Rydberg blockade on a 7-site patch of the Lieb lattice, at detuning Δ = 0

7 atoms sit on a square grid of spacing 1 (dots are empty):
  .  .  1  2
  .  .  3  .
  4  5  6  .
  7  .  .  .
A radius of 1.6 blockades 9 pairs: 1–2, 1–3, 2–3, 3–5, 3–6, 4–5, 4–7, 5–6, 5–7. No such pair may be doubly excited. In units of half the Rabi frequency, H = −Σ σˣᵢ − Δk on the allowed configurations, where k counts excited atoms and Δ = 0. Bound the lowest energy E₀.

Bounds, including those on Hψ/ψ, ⟨k⟩ and the cliques' levels, are rounded outwards (lower ones down, upper ones up). Widths come from the printed bounds.

Keeping the blockade only inside the cliques {1,2,3}, {4,5,7}, {6} enlarges the space, which can only lower the energy. Each clique is then a superatom whose drive grows as √size, with lowest level −√3 > −1.733 and −√1 = −1, so E₀ ≥ −2×1.733 − 1 = −4.466.

Off-diagonal elements are ≤ 0, so E₀ ≥ min Hψ/ψ for any ψ > 0 (Barta). The N(k) configurations with k excitations leave at most F(k) atoms free to be excited. Take ψ = 0.65ᵏ. Then Hψ/ψ (last column) is lowest for an excited set that leaves the most free:
k | N | such a set | its free atoms | F | −k/0.65 − 0.65F ≥
0 | 1 | {} | {1…7} | 7 | −4.55
1 | 7 | {1} | {4,5,6,7} | 4 | −4.14
2 | 12 | {1,6} | {4,7} | 2 | −4.38
3 | 4 | {1,4,6} | {} | 0 | −4.62
So this ψ gives E₀ ≥ −4.62. From above, ψ = 0.6ᵏ weights the rows by N×0.36ᵏ ≈ 1, 2.52, 1.56, 0.187. The unrounded weights give ⟨k⟩ ≥ 1.176, so E₀ ≤ −(2/0.6)⟨k⟩ ≤ −3.92.

Now let ψ be any function of k. Barta gives E₀ ≥ −4.34 if every ratio r(k) = ψ(k+1)/ψ(k) has F(k)r(k) ≤ 4.34 − k/r(k−1). Rounding each down:
  r(0) = 4.34/7 → 0.62
  r(1) = (4.34 − 1/0.62)/4 → 0.681
  r(2) = (4.34 − 2/0.681)/2 → 0.701
and finally 4.34 − 3/0.701 ≈ 0.060 ≥ 0. This is a tridiagonal eigenproblem with squared off-diagonals (k+1)F(k) = 7, 8, 6. Rayleigh's upper bound replaces F(k) by its mean (k+1)N(k+1)/N(k), giving 7, 2²×12/7 ≈ 6.86, 3²×4/12 ≈ 3.00.

Or each excited atom brings its own factor:
atoms | neighbours | factor | true occupation ≈
1, 2, 4, 7 | 1: {2,3} | 0.66 | 0.22
6 | 6: {3,5} | 0.85 | 0.37
3, 5 | 3: {1,2,5,6} | 0.37 | 0.04
Of the 24 configurations, none is worse than the first of these three:
  none excited, all free: −4×0.66 − 2×0.37 − 0.85 ≥ −4.230
  {3,4} excited, none free: −1/0.37 − 1/0.66 ≥ −4.218
  {1,4,6} excited, none free: −2/0.66 − 1/0.85 ≥ −4.207
So E₀ ≥ −4.230, against −4.62 with one factor.

Barta's and Rayleigh's bounds, each optimized separately, with parameters counted after symmetry and widths relative to the 4.0483 that driving provably gains:
  ψ(k), from the two tridiagonal eigenvalues (3 parameters): [−4.3315, −3.9373], 9.7%
  a factor per excited atom (3 parameters): [−4.2199, −4.0450], 4.3%
  × a function of k (5 parameters): [−4.0937, −4.0470], 1.2%
  × a factor per free atom (6 parameters): [−4.0524, −4.0482], 0.10%
  × pair factors at distance 2 in the blockade graph (7 parameters): [−4.04831, −4.04830], <0.001%
  eigenvector (all 24 configurations): [−4.04831, −4.04830]

Eigenvectors also give E₀ ≥ −3.7322 at Δ = −0.25 and −4.4014 at 0.25. By concavity in Δ, the ground state's ⟨k⟩ lies between 4(4.0483 − 3.7322) = 1.2644 and 4(4.4014 − 4.0483) = 1.4124.